A sum of squares for the XY model on a pentagon

Each site has a spin ½ with Pauli matrices X, Y, Z, and a string is a product of these. Enclose the lowest eigenvalue E₀ of
  (a) H = −X₁X₂ − X₁X₅ − X₂X₃ − X₃X₄ − X₄X₅ − Y₁Y₂ − Y₁Y₅ − Y₂Y₃ − Y₃Y₄ − Y₄Y₅
  (b) H = −2X₁X₂ − 2X₁X₅ − 2X₂X₃ − 2X₃X₄ − 2X₄X₅ − Y₁Y₂ − Y₁Y₅ − Y₂Y₃ − Y₃Y₄ − Y₄Y₅
  (c) H = −4X₁X₂ − X₁X₅ − 4X₂X₃ − 4X₃X₄ − 4X₄X₅ − 2Y₁Y₂ − 2Y₁Y₅ − Y₂Y₃ − Y₃Y₄ − 2Y₄Y₅

Bounds are rounded outwards (lower ones down, upper ones up). Unless stated otherwise, percentages come from the rounded numbers as printed.

(a) Giving each term its own lowest eigenvalue, E₀ ≥ −10. The aim is to write the energy as a constant plus squares A†A, whose means cannot be negative. H is unchanged by the site permutations (1 2 3 4 5) and (1 2)(3 5). Average the ground state over the group that these generate, and write ≃ between operators that then have equal means. Then H ≃ −5X₁X₂ − 5Y₁Y₂. In A†A, two strings with real coefficients leave a cross term only if they commute, and a relative factor i reverses that. Take
  A₁ = 9 − 6X₂X₃ − 6Y₁Y₂ − iY₂Z₃X₄ + iX₂Z₃Y₄ − iZ₁Y₂X₅ + iY₃Z₄X₅ − iY₁X₄Z₅ − iX₁Y₄Z₅
    A₁†A₁ = 159 − 108X₂X₃ − 108Y₁Y₂ − 12Y₃Y₄ − 12Z₁Z₂X₃X₅ + 12X₂Z₃Z₄X₅ − 12Y₁Z₂Z₃Y₄ − 12X₁X₅ + 12Z₁Y₂Y₄Z₅ − 2Z₂Z₄ + 2Z₁Z₃X₄X₅ + 2Y₂X₃Y₄X₅ + 2Y₁Y₂Z₃Z₅ + 2X₂X₃X₄X₅ − 2X₁X₂Z₃Z₅ − 2Z₁Y₂Y₃Z₄ − 2X₁Y₂X₄Y₅ + 2Y₁Y₂Y₄Y₅ − 2Y₁Y₃Y₄Y₅ + 2X₁Y₃X₄Y₅ + 2Z₁Z₄ ≃ 159 − 120X₁X₂ − 120Y₁Y₂ + 2Y₁X₂Y₃X₄ + 2X₁X₂X₃X₄
Let W = A₁†A₁, and compare it with the energy term by term:
operator | coefficient in W | in 24H
X₁X₂ | −120 | −120
Y₁Y₂ | −120 | −120
Y₁X₂Y₃X₄ | 2 | 0
X₁X₂X₃X₄ | 2 | 0
1 | 159 | 0
So 24H ≃ W − 159 − 2Y₁X₂Y₃X₄ − 2X₁X₂X₃X₄. As ⟨W⟩ ≥ 0 and no string's mean exceeds 1 in size, E₀ ≥ (−159 − 2 − 2)/24 = −163/24 ≥ −6.7917.

For an upper bound, start from the uniform mixture with X₁X₂ = X₃X₄ = X₁X₅ = X₄X₅ = 1. With c = cos θ and s = sin θ, U = exp(iθG/2) has U†PU = cP + i·sPG if P anticommutes with G. Apply U in turn for
  G = Z₁Y₂X₅, c₁ = 15/17, s₁ = −8/17
  G = X₃Z₄Y₅, c₂ = 15/17, s₂ = −8/17
  G = X₁Z₂Y₃, c₃ = 15/17, s₃ = −8/17
  G = Y₁X₄Z₅, c₄ = 15/17, s₄ = −8/17
Only products of the fixed strings have nonzero means in the starting state, so ⟨X₁X₂⟩ = c₃c₄ = 225/289, ⟨X₁X₅⟩ = c₁c₂ = 225/289, ⟨X₂X₃⟩ = c₁ = 15/17, ⟨X₃X₄⟩ = c₂c₃ = 225/289, ⟨X₄X₅⟩ = c₄ = 15/17, ⟨Y₁Y₂⟩ = −s₁ = 8/17, ⟨Y₁Y₅⟩ = −s₄ = 8/17, ⟨Y₂Y₃⟩ = −s₃ = 8/17, ⟨Y₃Y₄⟩ = s₁s₂s₃s₄ = 4096/83521, ⟨Y₄Y₅⟩ = −s₂ = 8/17. This gives ⟨H⟩ = −225/289 − 225/289 − 15/17 − 225/289 − 15/17 − 8/17 − 8/17 − 8/17 − 4096/83521 − 8/17 ≤ −6.0317.

Hence −6.7917 ≤ E₀ ≤ −6.0317, a gap of 13% of the trial energy's depth below the spectrum's mean (at 0). Numerically (uncertified) E₀ ≈ −6.4721, so the upper bound has 58% of the slack.

(b) Term by term, E₀ ≥ −15. Average as before. Then H ≃ −10X₁X₂ − 5Y₁Y₂. Take
  A₁ = 10 − 10X₂X₃ − 4Y₁Y₂ + iX₂Z₃Y₄ − iX₁Y₄Z₅
    A₁†A₁ = 218 − 200X₂X₃ − 80Y₁Y₂ − 20Y₃Y₄ − 8Y₁Z₂Z₃Y₄ + 8Z₁Y₂Y₄Z₅ − 2X₁X₂Z₃Z₅ ≃ 218 − 200X₁X₂ − 100Y₁Y₂ − 2Z₁X₂X₃Z₄
Let W = A₁†A₁:
operator | in W | in 20H
X₁X₂ | −200 | −200
Y₁Y₂ | −100 | −100
Z₁X₂X₃Z₄ | −2 | 0
1 | 218 | 0
So 20H ≃ W − 218 + 2Z₁X₂X₃Z₄. Thus E₀ ≥ (−218 − 2)/20 = −11.

For an upper bound, start from the uniform mixture with X₁X₂ = X₃X₄ = X₁X₅ = X₄X₅ = 1. Apply U in turn for
  G = Z₁Y₂X₅, c₁ = 24/25, s₁ = −7/25
  G = X₃Z₄Y₅, c₂ = 24/25, s₂ = −7/25
  G = X₁Z₂Y₃, c₃ = 24/25, s₃ = −7/25
  G = Y₁X₄Z₅, c₄ = 24/25, s₄ = −7/25
Then ⟨X₁X₂⟩ = c₃c₄ = 576/625, ⟨X₁X₅⟩ = c₁c₂ = 576/625, ⟨X₂X₃⟩ = c₁ = 24/25, ⟨X₃X₄⟩ = c₂c₃ = 576/625, ⟨X₄X₅⟩ = c₄ = 24/25, ⟨Y₁Y₂⟩ = −s₁ = 7/25, ⟨Y₁Y₅⟩ = −s₄ = 7/25, ⟨Y₂Y₃⟩ = −s₃ = 7/25, ⟨Y₃Y₄⟩ = s₁s₂s₃s₄ = 2401/390625, ⟨Y₄Y₅⟩ = −s₂ = 7/25. This gives ⟨H⟩ = −2·(576/625) − 2·(576/625) − 2·(24/25) − 2·(576/625) − 2·(24/25) − 7/25 − 7/25 − 7/25 − 2401/390625 − 7/25 ≤ −10.4957.

Hence −11 ≤ E₀ ≤ −10.4957, a gap of 4.8% of the trial energy's depth below the spectrum's mean (at 0). Numerically E₀ ≈ −10.6507, so the lower bound has 69% of the slack.

(c) Term by term, E₀ ≥ −25. H is unchanged by the site permutation (1 5)(2 4). Average the ground state over the group that this generates, and write ≃ between operators that then have equal means. Then H ≃ −8X₁X₂ − X₁X₅ − 8X₂X₃ − 4Y₁Y₂ − 2Y₁Y₅ − 2Y₂Y₃. Take
  A₁ = 3Y₁Y₅ − Y₃Y₄ + 3iZ₁X₂Y₅
    A₁†A₁ = 19 − 6Y₁Y₃Y₄Y₅ − 18X₁X₂ ≃ 19 − 6Y₁Y₂Y₃Y₅ − 18X₁X₂
  A₂ = 10X₁X₂ + 4Z₁Z₂ − 6X₁X₃ − 3X₂X₅
    A₂² = 161 − 80Y₁Y₂ − 120X₂X₃ − 60X₁X₅ + 36X₁X₂X₃X₅
  A₃ = 10 − 10X₁X₂ − 3Y₁Y₅ − 2Y₂Y₃ + 2iX₁Y₄Z₅ − 2iX₃Z₄Y₅
    A₃†A₃ = 221 − 200X₁X₂ − 60Y₁Y₅ − 40Y₂Y₃ + 12Y₁Y₂Y₃Y₅ + 8Y₂Z₃Z₄Y₅ − 8X₁X₃X₄X₅ ≃ 221 − 200X₁X₂ − 60Y₁Y₅ − 40Y₂Y₃ + 12Y₁Y₂Y₃Y₅ + 8Y₁Z₂Z₃Y₄ − 8X₁X₂X₃X₅
  A₄ = 10X₂ − 9X₃ − 4iY₁Z₂ + iZ₃Y₄
    A₄†A₄ = 198 − 180X₂X₃ − 80Y₁Y₂ − 18Y₃Y₄ − 8Y₁Z₂Z₃Y₄ ≃ 198 − 180X₂X₃ − 80Y₁Y₂ − 18Y₂Y₃ − 8Y₁Z₂Z₃Y₄
Let W = 4A₁†A₁ + A₂² + 2A₃†A₃ + 2A₄†A₄:
operator | in W | in 60H
X₁X₂ | 4·(−18) + 2·(−200) = −472 | −480
X₁X₅ | −60 | −60
X₂X₃ | −120 + 2·(−180) = −480 | −480
Y₁Y₂ | −80 + 2·(−80) = −240 | −240
Y₁Y₅ | 2·(−60) = −120 | −120
Y₂Y₃ | 2·(−40) + 2·(−18) = −116 | −120
Y₁Y₂Y₃Y₅ | 4·(−6) + 2·12 = 0 | 0
X₁X₂X₃X₅ | 36 + 2·(−8) = 20 | 0
Y₁Z₂Z₃Y₄ | 2·8 + 2·(−8) = 0 | 0
1 | 4·19 + 161 + 2·221 + 2·198 = 1075 | 0
So 60H ≃ W − 1075 − 8X₁X₂ − 4Y₂Y₃ − 20X₁X₂X₃X₅. Thus E₀ ≥ (−1075 − 8 − 4 − 20)/60 = −18.45.

For an upper bound, start from the uniform mixture with X₁X₂ = X₂X₃ = X₃X₄ = X₄X₅ = 1. Apply U in turn for
  G = X₃Z₄Y₅, c₁ = 12/13, s₁ = −5/13
  G = Y₁Z₂X₃, c₂ = 12/13, s₂ = −5/13
  G = Y₁X₄Z₅, c₃ = 24/25, s₃ = −7/25
Then ⟨X₁X₂⟩ = ⟨X₄X₅⟩ = c₃ = 24/25, ⟨X₁X₅⟩ = c₁c₂ = 144/169, ⟨X₂X₃⟩ = c₂ = 12/13, ⟨X₃X₄⟩ = c₁ = 12/13, ⟨Y₁Y₂⟩ = −s₂ = 5/13, ⟨Y₁Y₅⟩ = −s₃ = 7/25, ⟨Y₂Y₃⟩ = ⟨Y₃Y₄⟩ = 0, ⟨Y₄Y₅⟩ = −s₁ = 5/13. This gives ⟨H⟩ = −4·(24/25) − 144/169 − 4·(12/13) − 4·(12/13) − 4·(24/25) − 2·(5/13) − 2·(7/25) − 2·(5/13) ≤ −18.0151.

Hence −18.45 ≤ E₀ ≤ −18.0151, a gap of 2.4% of the trial energy's depth below the spectrum's mean (at 0). Numerically E₀ ≈ −18.1817, so the lower bound has 62% of the slack. Of the unrounded lower bound's slack in the ground state, in shares rounded to add up, the squares in turn hold 31%, 12%, 19%, 3%, and the leftover terms 35%.